Casimir bounds for spins 1/2 on a hexagonal bipyramid

All 8 sites have spin s = 1/2. H = Σ J Sᵢ·Sⱼ over 18 bonds:
J = 2 on 1–7, 1–8, 2–7, 2–8, 3–7, 3–8, 4–7, 4–8, 5–7, 5–8, 6–7, 6–8
J = 1 on 1–2, 1–6, 2–3, 3–4, 4–5, 5–6
Bound E₀, the lowest of its 256 energies, by splitting H into solvable pieces.

Bounds are rounded outwards (lower ones down, upper ones up). Gaps, the slack and its shares come from the printed numbers.

If H is a sum of pieces, E₀ is at least the sum of their lowest eigenvalues. S(A) sums the spins on the sites A, so S(A)² = Σ s(s+1) + 2Σ Sᵢ·Sⱼ. Two such spins of sizes a and b, coupled to c (written a ⊗ b → c), have S(A)·S(B) = [c(c+1) − a(a+1) − b(b+1)]/2. Images are under the 24 symmetries generated by (2 6)(3 5), (7 8) and (1 2 3 4 5 6).

Minimizing each bond, E₀ ≥ −6×(1/2)×(1/2 + 1) − 12×2×(1/2)×(1/2 + 1) = −22.5. That would need S₇·S(1…6) = −6×0.75 = −4.5, below its minimum −2.

A star is a site with some of its neighbours. A linear program shares the couplings among stars:
  1.5 S₇·S(1…6) ≥ −1.5×(1/2)×(3 + 1) = −3; likewise S₈·S(1…6)
  0.5 S₁·S(2,6,7,8) ≥ −0.5×(1/2)×(2 + 1) = −0.75 [6 images]
Pairs in several pieces get their full J: 2×0.5 = 1 on 1–2; 1.5 + 0.5 = 2 on 1–7 (and pairs equivalent by symmetry). So E₀ ≥ −2×3 − 6×0.75 = −10.5. No weights do better: ⟨Sᵢ·Sⱼ⟩ = −5/12 on 1–2, 1–6, 2–3, 3–4, 4–5, 5–6; −1/3 on 1–7, 1–8, 2–7, 2–8, 3–7, 3–8, 4–7, 4–8, 5–7, 5–8, 6–7, 6–8 obeys all such inequalities at this energy. But it makes S(1,2,7)² = 2.25 + 2×(−5/12 − 2×1/3) = 1/12, below its minimum 0.75.

Adding triangles:
  S₇·S(1…6) ≥ −(1/2)×(3 + 1) = −2; likewise S₈·S(1…6)
  0.25 S(1,2,7)² ≥ 0.25×(1/2)×(3/2) = 0.1875 [12 images]
Pairs in several pieces get their full J: 2×0.5 = 1 on 1–2; 1 + 2×0.5 = 2 on 1–7 (and pairs equivalent by symmetry). Subtract the squares' s(s+1) terms, 9×0.75 = 6.75. So E₀ ≥ −2×2 + 12×0.1875 − 6.75 = −8.5. Bicliques such as S(7,8)·S(1…6) gain nothing.

S(A)², S(B)² and S(A)·S(B) commute, so mixed pieces are solvable too, bonded or not:
  2 S₇·S(1…6) + (3/16) S(1…6)² is least at 1/2 ⊗ 2 → 3/2: 2×(−3/2) + (3/16)×6 = −15/8 [2 images]
  −(3/8) S₁·S(3,4,5) + (1/16) S(3,4,5)² is least at 1/2 ⊗ 3/2 → 2: −(3/8)×(3/4) + (1/16)×(15/4) = −3/64 [6 images]
  −(1/8) S₁·S₃ ≥ −(1/8)×(1/2)×(1/2) = −1/32; likewise S₁·S₅, S₂·S₄, S₂·S₆, S₃·S₅ and S₄·S₆
Pairs in several pieces get their full J: 2×3/8 + 2×1/8 = 1 on 1–2; 2×3/8 + 1/8 − 1/8 − 2×3/8 = 0 on 1–3; 2×3/8 − 2×3/8 = 0 on 1–4 (and pairs equivalent by symmetry). Subtract the squares' s(s+1) terms, (27/8)×(3/4) = 81/32. So E₀ ≥ −2×15/8 − 6×3/64 − 6×1/32 − 81/32 = −27/4.

Any state's mean energy bounds E₀ from above. A collinear state with 7, 8 down frustrates 1–2, 1–6, 2–3, 3–4, 4–5, 5–6 and gives −12×0.5 + 6×0.25 = −4.5. In a coupled state Sᵢ acts as gᵢS(A) (projection theorem), with g = 1 at first. Joining A to B adds the energy K times the product S(A)·S(B), where K = Σ J gᵢgⱼ over the bonds between them:
  Align S(1…6) to 3: g = 1/6, inner bonds 6×1×0.25 = 1.5.
  Align S(7,8) to 1: g = 1/2.
  S(1…6) with S(7,8), 3 ⊗ 1 → 2: product (6 − 12 − 2)/2 = −4, K = 12×2×(1/6)×(1/2) = 2, energy −8.
So E₀ ≤ 1.5 − 8 = −6.5, with S = 2.

method | certified E₀ | relative gap to −6.5000
18 bonds | ≥ −22.5000 | 246%
+ 180 stars | ≥ −10.5000 | 62%
+ 12 triangles | ≥ −8.5000 | 31%
+ 75 bicliques | ≥ −8.5000 | 31%
14 pieces as above | ≥ −6.7500 | 3.8%
SDP, ⟨O†O⟩ ≥ 0 for O linear in the spins (5 moments, <0.1 s) | ≥ −13.5001 | 108%
SDP, O quadratic (25 moments, <0.1 s) | ≥ −6.6545 | 2.4%
collinear | ≤ −4.5000 | 31%
coupled | ≤ −6.5000 | 0
diagonalization (blocks ≤ 28, <0.1 s) | −6.50001 to −6.49999 | <0.001%

Uncertified ⟨Sᵢ·Sⱼ⟩, averaged over images, in one of the degenerate ground states (coupled state in brackets): −0.083 (0.250) on 1–2, −0.250 (−0.333) on 1–7. The last split's slack, −6.5 + 6.75 = 0.25, divides among its pieces by how far their means in that state (from unrounded correlations) exceed their minima:
piece | mean | minimum | share with images
−0.375 S₁·S(3,4,5) + 0.0625 S(3,4,5)² | −0.0052 | −3/64 | 100%
2 S₇·S(1…6) + 0.1875 S(1…6)² | −1.875 | −1.875 | 0%
−0.125 S₁·S₃ | −1/32 | −1/32 | 0%